Closed-form bounds for a C₁₄H₁₄ non-Kekulé diradical with one hexagon in the Hubbard model

The molecule is C₁₄H₁₄, with the SMILES [CH2]C1=CC(=C)C(C(=C)C=C)=C([CH2])C1=C. Its 14 carbons, numbered in that order, have one π orbital each, and the 14 bonds are 1–2–3–4–5, 6–7–8, 9–10, 11–12, 13–14, 2–13, 4–6, 6–11, 7–9 and 11–13. The Hamiltonian is H = −t Σ hᵢⱼ + U Σ nᵢ↑nᵢ↓, where hᵢⱼ = Σσ (c†ᵢσ cⱼσ + h.c.) hops along a bond. Here t = 1 and U = 6, so energies are in units of t.

We bracket E₀, the lowest energy of this finite lattice model with 14 π electrons, from the bond graph and its spectrum. Working figures are rounded, while bounds come from interval arithmetic.

Bounds are rounded outwards (lower ones down, upper ones up), and working figures to the nearest. Gaps and percentages come from the printed bounds, and a percentage after “at least” is rounded down.

The graph is bipartite, with the eight atoms 1, 3, 5, 6, 8, 9, 12 and 13 on one sublattice and six on the other, so by Lieb's theorem the ground state has spin 1. Its adjacency matrix A has two zero eigenvalues, and the others are ±x, where y = x² solves y⁶ − 14y⁵ + 71y⁴ − 164y³ + 175y² − 76y + 11 = 0. So x = 2.41149, 1.85402, 1.50159, 1.31358, 0.67729 and 0.55528. Dropping the repulsion gives E₀ ≥ −2Σx ≥ −16.627.

At half filling the repulsion equals 3Σ(nᵢ − 1)². Give each atom all of its repulsion and half of each hop. Its d neighbours act as one orbital with hopping √d/2, so that star's lowest energy is 1.5 − √(2.25 + d). With six of degree 1, two of degree 2 and six of degree 3, E₀ ≥ −6×0.3028 − 2×0.5616 − 6×0.7913 = −7.6878.

Langer and Mattis's bound splits H − 21 by spin, into two copies of Tσ + 1.5Σsᵢ(nᵢσ − ½), where Tσ is one spin's hopping and sᵢ = 2nᵢ,−σ − 1 = ±1 is conserved. With s the diagonal matrix of those signs, each is at least −½tr√(A² + 2.25 − 1.5(As + sA)). Changing sign on one sublattice reverses only the last term, so by concavity it can be dropped:
E₀ ≥ 21 − tr√(A² + 2.25) ≈ 21 − 2(2.8399 + 2.3848 + 2.1224 + 1.9939 + 1.6458 + 1.5995) − 2×1.5 = −7.1726, and the certified bound is E₀ ≥ −7.173.

Counting closed walks avoids the eigenvalues. From tr A² = 28, Jensen's inequality gives E₀ ≥ 21 − 14√(2 + 2.25) ≥ −7.862. The graph has 14 bonds, 20 two-bond paths, 26 three-bond paths, six three-armed stars and one 6-cycle, so tr A⁴ = 2×14 + 4×20 = 108 and tr A⁶ = 2×14 + 12×20 + 6×26 + 12×6 + 12×1 = 508. The Gauss rule with these moments of y = x² has nodes at the roots of 91y² − 511y + 320, 0.7180 and 4.8973, with weights 9.7056 and 4.2944. It can only overestimate √(y + 2.25), whose fourth derivative is negative, so E₀ ≥ −7.202, which recovers 96% of the 0.689 that Jensen lost.

For upper bounds, let the two spins fill the negative levels of −A with opposite staggered potentials ±Δ. At Δ = 2.7, with ω = √(x² + Δ²), each eigenvalue ±x contributes −x²/ω to the hopping energy and Δ/ω to the total staggered moment.

x | eigenvalues | ω | x²/ω | Δ/ω
2.41149 | 2 | 3.62012 | 1.60638 | 0.74583
1.85402 | 2 | 3.27527 | 1.04950 | 0.82436
1.50159 | 2 | 3.08946 | 0.72983 | 0.87394
1.31358 | 2 | 3.00258 | 0.57467 | 0.89923
0.67729 | 2 | 2.78365 | 0.16479 | 0.96995
0.55528 | 2 | 2.75651 | 0.11186 | 0.97950
0.00000 | 2 | 2.70000 | 0.00000 | 1.00000

The hopping energy is −8.47406, and the moment per atom is m = 0.898973. Each atom's double occupancy is (1 − mᵢ²)/4, and uneven moments only lower the total, so this spin-density wave's repulsion is at most 21(1 − m²) ≈ 4.02880, and E₀ ≤ −4.445. A self-consistent unrestricted determinant reaches −4.487, with |n↑ − n↓| = 0.95 (1, 5, 8, 12, 14), 0.94 (10), 0.89 (3, 9), 0.85 (6) and 0.84 (2, 4, 7, 11, 13) on the atoms in brackets.

A product of singlets puts the six-electron ground state on the hexagon {2, 3, 4, 6, 11, 13} (at most −2.6485) and the two-electron one on 7–8 and 9–10 (3 − √13 = −0.6056 each), and leaves one electron on each of atoms 1, 5, 12 and 14. The other six bonds average to zero, so E₀ ≤ −3.859.

With the unrestricted determinant, −7.173 ≤ E₀ ≤ −4.487, a gap of 60% of that state's binding energy from separate atoms. A matrix-product state of bond dimension 200 reaches −5.671, so at least 44% of that gap is on the upper side. Redoing the closed-form constructions at other U gives:

U | E₀ ≥ | ≤ spin-density wave | ≤ product of singlets | gap to the best of these
0.5 | −15.215 | −14.921 | −10.806 | 2.0%
1 | −13.972 | −13.244 | −9.724 | 5.5%
2 | −11.921 | −10.172 | −7.881 | 17%
4 | −9.048 | −6.317 | −5.325 | 43%
8 | −5.883 | −3.403 | −2.992 | 73%
16 | −3.315 | −1.737 | −1.552 | 91%